Is there a complete gap above band 1 of a rectangular lattice with plane group pm?

An atom in the infinite continuum has H = −∇² + V with

V = −0.6 cos y + 0.3 cos x − 0.6 cos x sin y.

The coordinates are the phases bᵢ·r of the cell's reciprocal basis, so ∇² = ∂x² + 0.5∂y², with energies in units of ħ²b₁²/2m. Reciprocal vectors G = (h, j) have integer entries, and |G|² = h² + 0.5j². Bound Δ = min E₂(k) − max E₁(k), over the whole Brillouin zone of the primitive cell.

Bounds are rounded outwards (lower ones down, upper ones up), and squared distances are rounded up. Percentages and bounds on Δ come from the printed numbers, unless marked “before rounding” or “by slope”.

Term by term V ≥ −(0.6×1 + 0.3×1 + 0.6×1) = −1.5, and subdividing the cell proves V ≥ v = −1.15. Treated as separate oscillators (uncertified), the wells give Δ ≈ 0.25.

well at (in units of π) | per primitive cell | V | curvatures κ | quanta √(2κ) | lowest level
(1, 7/4) | 1 | −1.15 | 0.424, 0.724 | 0.921, 1.20 | −0.09
(0, 1/4) | 1 | −0.55 | 0.124, 0.424 | 0.498, 0.921 | 0.16

Symmetry and time reversal leave 1/4 of the zone, a quadrilateral with corners Γ = (0, 0), Y = (0, 1/2), X = (1/2, 0) and S = (1/2, 1/2), where |k|² ≤ 3/8. Plane waves up to a cutoff give upper bounds. On the rest H(k) ≥ d(G) = (|G| − |k|max)² − 1.15. If every d exceeds 0.4, subtracting Σ V|G⟩⟨G|V/(d − 0.4) over them (Schur) gives a lower matrix, whose levels below 0.4 are lower bounds at every k. Where a coarse search puts the edges, the two matrices give:

G² up to | waves | least d | E₁ at S | E₂ at X
2 | 11 | (√3 − 0.612)² − 1.15 ≈ 0.1 | ≤ −0.187, no lower bound | ≤ 0.101, no lower bound
5.5 | 27 | (√6 − 0.612)² − 1.15 ≈ 2.2 | [−0.2296, −0.2243] | [0.0840, 0.0866]
11 | 51 | (√12 − 0.612)² − 1.15 ≈ 7.0 | [−0.226939, −0.226933] | [0.085492, 0.085494]

With 51 waves, the symmetry points and corners show that Δ ≤ 0.086 + 0.227 = 0.313:

k | levels for V = 0 | E₁ | E₂
Γ | 0, 1/2 (×2) | [−0.346, −0.345] | [0.258, 0.259]
Y | 1/8 (×2) | [−0.336, −0.335] | [0.169, 0.170]
X | 1/4 (×2) | [−0.235, −0.234] | [0.085, 0.086]
S | 3/8 (×4) | [−0.227, −0.226] | [0.094, 0.095]

In between, use that H(k) − |k|² is affine in k. Cut the domain into six cells and freeze the lowest state of each centre. Its energy is at least E₁ and convex in k, so the corners prove E₁ ≤ −0.174:

corners | top Ritz value there
Γ, Y, (1/4, 1/4) | −0.315, −0.299, −0.286
Γ, (1/4, 0), (1/4, 1/4) | −0.334, −0.295, −0.281
(1/4, 0), X, (1/4, 1/4) | −0.291, −0.183, −0.278
(1/4, 1/4), Y, (1/4, 1/2) | −0.278, −0.322, −0.284
(1/4, 1/4), (1/4, 1/2), S | −0.274, −0.281, −0.174
(1/4, 1/4), X, S | −0.256, −0.189, −0.176

For E₂, cut the domain afresh, and in each cell add to the lower matrix a large multiple of the projector on the centre's lowest state. That has rank one, so the least eigenvalue μ is still at most E₂. For any point c, μ − |k − c|² is concave in k, so its least value at the corners bounds the whole cell. With rounded entries this gives E₂ ≥ 0.042:

corners | μ there | c | squared distance to c | least difference
Γ, Y, (1/4, 1/4) | 0.237, 0.140, 0.184 | (0.07, 0.43) | 0.098, 0.008, 0.049 | 0.132
Γ, (1/4, 0), (1/4, 1/4) | 0.256, 0.203, 0.180 | (0.23, 0.22) | 0.078, 0.025, 0.001 | 0.178
(1/4, 0), X, (1/4, 1/4) | 0.201, 0.042, 0.180 | X | 0.063, 0, 0.094 | 0.042
(1/4, 1/4), Y, (1/4, 1/2) | 0.179, 0.165, 0.165 | (0.12, 0.43) | 0.034, 0.017, 0.020 | 0.145
(1/4, 1/4), (1/4, 1/2), S | 0.176, 0.164, 0.052 | S | 0.094, 0.063, 0 | 0.052
(1/4, 1/4), X, S | 0.165, 0.070, 0.079 | (0.5, 0.23) | 0.063, 0.027, 0.037 | 0.042

Conversely, E₁ ≥ −0.226939 at S and E₂ ≤ 0.085494 at X, so Δ ≤ 0.312433. The slack is the distance to that, as a share of its size. Now bisect the worst cell repeatedly, each half keeping its parent's bound if that is better. Here the corner values and distances aren't rounded. For comparison, the last column uses only that √(E + 1.15) has slope at most 1 in k, with at least as many cells.

cells | max E₁ ≤ | min E₂ ≥ | Δ ≥ | slack | time | Δ ≥, by slope
2 + 2 | −0.109 | −0.008 | 0.101 | 68% | 15 ms | −1.049
6 + 6 | −0.174 | 0.042 | 0.216 | 31% | 65 ms | −0.461
24 + 24 | −0.220 | 0.081 | 0.301 | 3.7% | 0.3 s | −0.038
100 + 100 | −0.226928 | 0.085491 | 0.312419 | 0.0045% | 1.2 s | 0.174

So 0.312419 ≤ Δ ≤ 0.312433, and the gap is complete. Before rounding, the cutoff's uncertainty in the two levels behind the upper bound makes up 46% of this interval. Discarding the cells whose bounds rule them out puts the maximum within 0.037 of S and the minimum within 0.0092 of X, up to symmetry, so the gap is indirect. The oscillator estimate is about 0.80 times the gap.

The same proof at other depths gives:

V scaled by | max E₁ | min E₂ | Δ
0.25 | [0.244, 0.246] | [0.186, 0.187] | [−0.060, −0.057]
0.5 | [0.099, 0.100] | [0.215, 0.217] | [0.115, 0.118]
0.75 | [−0.059, −0.058] | [0.162, 0.163] | [0.220, 0.222]
1 | [−0.226939, −0.226928] | [0.085491, 0.085494] | [0.312419, 0.312433]

The gap opens between 0.25 and 0.5 times this depth.